A static Holstein distortion of the attractive Hubbard model on the three-leg ladder at n = 1

Spin-½ electrons move on an infinite one-dimensional lattice with sites A, B, C, D, E and F in each cell. Each cell's bonds, with the far end's cell offset in brackets, are of three types:
  α (legs): A–D, C–F, D–A(1), F–C(1), with t = 1
  β (legs): B–E, E–B(1), with t = 1
  γ (rungs): A–B, B–C, D–E, E–F, with t = 0.5
Coordination numbers are 3 for A, C, D and F, and 4 for B and E.

  H = −Σ_bonds t T_ij + Σ_sites (U/2) q_i²,

with T_ij = Σ_σ (c†_iσ c_jσ + h.c.) and q_i = n_i − 1. Here U = −4. There is n = 1 electron per site, and e is the ground-state energy per site. A static distortion adds u n_i to H on A and C, and subtracts it on D and F, at an elastic cost Ku² per site, with |u| ≤ 4. For which K does the minimum of Φ = e(u) + Ku² provably lie at u ≠ 0, and where?

Bounds on e, Φ and |u| are rounded outwards (lower ones down, upper ones up), and the limits on K down. Gaps come from the printed numbers.

Lower bounds come from Anderson's argument. In a symmetry-averaged state equivalent terms have equal means, so one cell of H − μ Σ q_i has the same mean as any cluster operator h with the same total coefficient for each type of term. That mean is at least the lowest level of h over all particle numbers. The equivalent sites are A ~ C ~ D ~ F and B ~ E. At u ≠ 0 only the symmetries that keep the distortion count, so some types split. The coefficients are optimized on the sites A0 B0 D0 E0, and then on A0 B0 D0 E0 A1 B1 D1, there with T_ij and S_i·S_j allowed on further pairs (S_i the spin at i), in 2 s a point. Sites are named by position, so B1 is site B of cell 1. Upper bounds are from matrix-product states of bond dimension up to 56. The gap between the two is given relative to the energy 0.583 that the undistorted trial state gains over uncorrelated sites, filled at random so as to minimize just the on-site terms. At u = 0 these have energy −2.000.

At u = 0, with sites numbered from 1 as listed, the coefficients on four sites round to
  h = −4 T_13 − 2 T_24 − 2(T_12 + T_34)/2 − 8(q_1² + q_3²)/2 − 4(q_2² + q_4²)/2.
With 0, 1, 2, … electrons the lowest levels are about −12.00, −13.00, −17.36, −17.28, −19.451, −17.28, −17.36, −13.00, −12.00. The proved minimum gives e ≥ −19.4506/6 ≥ −3.242.

At u = 2, the coefficients on four sites, at μ = 0, round to
  h = −4 T_13 − 2 T_24 − T_12 − T_34 − 4 q_1² − 2 q_2² − 4 q_3² − 2 q_4² + 4 q_1 − 4 q_3.
The levels are about −12.00, −14.09, −22.19, −22.17, −24.555, −22.17, −22.19, −14.09, −12.00. The proved minimum gives e ≥ −24.5555/6 ≥ −4.093.

The table's other lower bounds, including all those on 7 sites, come from separate certificates that are not shown. Unless stated otherwise, what follows uses the better lower bound in each row.
u | lower bound, 4 sites | lower bound, 7 sites | upper bound | gap
0 | −3.242 | −2.730 | −2.583 | 25%
0.25 | −3.268 | −2.801 | – | –
0.5 | −3.336 | −2.909 | −2.827 | 14%
1 | −3.549 | −3.178 | −3.110 | 12%
1.5 | −3.810 | −3.473 | −3.410 | 11%
2 | −4.093 | −3.780 | −3.718 | 11%
2.5 | −4.389 | −4.092 | −4.031 | 10%
3 | −4.692 | −4.409 | −4.349 | 10%
4 | −5.315 | −5.051 | – | –

The lattice distorts if some trial state has Φ below the lower bound at u = 0:
  u = 0.5: (−2.730 + 2.827)/0.5² proves it for K < 0.388
  u = 1: (−2.730 + 3.110)/1² proves it for K < 0.380
  u = 1.5: (−2.730 + 3.410)/1.5² proves it for K < 0.302
  u = 2: (−2.730 + 3.718)/2² proves it for K < 0.247
  u = 2.5: (−2.730 + 4.031)/2.5² proves it for K < 0.208
  u = 3: (−2.730 + 4.349)/3² proves it for K < 0.179
So u ≠ 0 for every K < 0.388. The bound from four sites would reach K < 0.126. If the trial energy at u = 0 were exact, the limit would be 0.976.

A symmetry reverses u, and e is concave in u since H is linear in it. So between grid points e lies above the chords of the lower bounds. At K = 0.31 the best trial state has Φ ≤ −3.110 + 0.31 × 1² ≤ −2.800.
range of u | slope of the chord | Φ is at least | verdict
0 to 0.25 | −0.284 | −2.782 | excluded
0.25 to 0.5 | −0.432 | −2.832 | possible
0.5 to 1 | −0.538 | −2.874 | possible
1 to 1.5 | −0.59 | −2.868 | possible
1.5 to 2 | −0.614 | −2.776 | excluded
2 to 2.5 | −0.624 | −2.540 | excluded
2.5 to 3 | −0.634 | −2.155 | excluded
3 to 4 | −0.642 | −1.619 | excluded
Solving for the crossings, and rounding outwards, leaves 0.32 ≤ |u| ≤ 1.43.

At K = 0.21, u = 1.5 gives Φ ≤ −2.937, which leaves 0.8 ≤ |u| ≤ 2.02. At K = 0.6, u = 0.5 gives Φ ≤ −2.677, which leaves |u| ≤ 0.83. At K = 2, u = 0 gives Φ ≤ −2.583, which leaves |u| ≤ 0.37.